Two-sided bounds on the π ionization energies of heptazine

Heptazine, C₆H₃N₇, has the SMILES C1=NC2=NC=NC3=NC=NC(=N1)N23, whose order numbers its heavy atoms. It is held planar, with these (y, z) in Å and their images under y → −y: C1 (2.27, 1.31), N2 (2.37, −0.02), C3 (1.22, −0.70), N4 (1.20, −2.04), C5 (0, −2.62), N10 (−1.17, 2.06), C11 (0, 1.41), N13 (0, 0). Hydrogens lie on the outer bisectors, with C–H = 1.09 Å. Ĥ is the Coulomb Hamiltonian of 6 of its 14 valence π electrons (82 electrons in all are frozen) in 9 orbitals: π₅² π₆² π₇² of Hartree–Fock (RHF) in 6-31G, and the 6 virtual π combinations closest to the STO-3G space. Its rounded integrals define a finite-basis problem, not the continuum one. Energies are in eV, with totals counted from E(RHF) = −609.744 Eh. The Fock levels are π₅ −13.15 (21% each on N2 and N8), π₆ −13.14 (17% each on N10 and N12), π₇ −9.52, π₈ 1.39, π₉ 2.78, π₁₀ 2.78, π₁₁ 7.38 (18% each on C1 and C9), π₁₂ 7.39 (24% on C5) and π₁₃ 10.27 (11% each on C3 and C7). Percentages are uncertified weights of orbitals on atoms and, below, of vectors in excitations i → a of the RHF determinant (only the largest are listed).

ψ is the lowest of 1280 ¹A₁ states (in C₂v). Bound the vertical ionization energies I₁ ≤ I₂ ≤ …, counted within each symmetry, to ²A₂ and ²B₁ states of C₆H₃N₇⁺ in the same orbitals, with trial spaces of up to n + 1 holes and n particles (1h, 2h1p, …) and sharp floors under higher levels. Bounds are rounded outwards. Widths are taken from the printed bounds; other table entries, intermediate steps and diagnostics use unrounded values.

As exceptions, the intervals for I + ε and comparisons between bounds come from the printed numbers. In the tables, the Ritz value θ₁ is an upper bound, and so is rounded up.

A converged Temple bound fixes ψ's energy at −1.1395. Counted from there, Ritz values θ_j are upper bounds on I_j. Let W be the Gram matrix of their residuals, with W₁₁ = σ₁². Let β_m be level m + 1, rounded down after an untimed diagonalization and proved by a Cholesky factorization, so that I_(m+1) ≥ β_m. If θ_m < β_m, the eigenvalues of the m×m matrix θ_j δ_jk − W_jk/√((β_m − θ_j)(β_m − θ_k)) are lower bounds on I₁ to I_m (Lehmann; Temple for m = 1).

²A₂ has 940 states, beginning with 92% π₇ hole, 80% π₆ hole, 56% π₇² → π₁₀ and 63% π₅ π₇ → π₈, and β₁ = 12.57, β₂ = 16.09 and β₃ = 17.39. The bare π₇ hole has θ = 9.520 + 1.139, and 39% of its variance is from 2h1p terms; its largest part is 11% π₆ π₇ → π₁₀. At 2h1p, θ₁ = 9.865, θ₂ = 13.404, W₁₁ = 16.44, W₂₂ = 19.79 and |W₁₂| = 0.005903. Temple gives I₁ ≥ 9.865 − 16.44/(12.57 − 9.865) ≈ 3.78. For m = 2 the diagonal is 9.865 − 16.44/6.225 = 7.22 and 13.404 − 19.79/2.686 = 6.04, and the coupling 0.005903/√(6.225×2.686) = 0.00144, so I₁ ≥ 6.03 and I₂ ≥ 7.22.
space | size | ms | θ₁ | σ₁ | I₁ ≥ (m = 1) | I₁ ≥ (m = 2) | I₁ ≥ (m = 3) | I₂ without β₁
1h | 2 | 5 | 10.66 | 5.20 | −3.49 | 0.56 | – | [5.68, 14.29]
2h1p | 28 | 6 | 9.87 | 4.06 | 3.78 | 6.03 | −19.02 | [7.67, 13.41]
3h2p | 180 | 7 | 9.30 | 1.27 | 8.79 | 9.05 | 9.09 | [11.91, 12.66]
4h3p | 522 | 39 | 9.257 | 0.540 | 9.168 | 9.213 | 9.220 | [12.489, 12.589]
5h4p | 838 | 140 | 9.2508 | 0.0431 | 9.2502 | 9.2504 | 9.2505 | [12.5765, 12.5794]
At 3h2p, m = 3 is 2.4 times as tight as Temple. At 2h1p, m = 3 is 4.7 times looser than Temple.

²B₁ has 950 states, beginning with 80% π₅ hole, 85% π₇² → π₈, 56% π₇² → π₉ and 61% π₆ π₇ → π₈, and β₁ = 14.68, β₂ = 16.09 and β₃ = 17.39. The bare π₅ hole has θ = 13.153 + 1.139, and 20% of its variance is from 2h1p terms; its largest part is 8.0% π₇² → π₉. At 3h2p, Temple gives I₁ ≥ 12.664 − 1.591²/(14.68 − 12.664) ≈ 11.40.
space | size | ms | θ₁ | σ₁ | I₁ ≥ (m = 1) | I₁ ≥ (m = 2) | I₁ ≥ (m = 3)
1h | 1 | 2 | 14.30 | 4.98 | −49.77 | – | –
2h1p | 29 | 4 | 13.42 | 4.45 | −2.28 | −14.98 | −18.81
3h2p | 180 | 7 | 12.67 | 1.59 | 11.40 | 7.91 | 9.59
4h3p | 528 | 26 | 12.61 | 0.693 | 12.37 | 12.46 | 12.50
5h4p | 842 | 97 | 12.5918 | 0.116 | 12.5852 | 12.5878 | 12.5889
At 5h4p, m = 3 is 2.3 times as tight as Temple. At 3h2p, m = 2 is 3.7 times looser than Temple.

The best bounds, including those from β, compare with Koopmans' theorem (ε is the Fock level, as rounded) as follows, for the distinct tabulated levels enclosed to within 2 eV:
state | largest part | I | width/I | Koopmans' −ε | I + ε
1 ²A₂ | 92% π₇ hole | [9.2505, 9.2508] | 0.0032% | 9.52 | [−0.2695, −0.2692]
2 ²A₂ | 80% π₆ hole | [12.5765, 12.5794] | 0.023% | 13.14 | [−0.5635, −0.5606]
1 ²B₁ | 80% π₅ hole | [12.5889, 12.5918] | 0.023% | 13.15 | [−0.5611, −0.5582]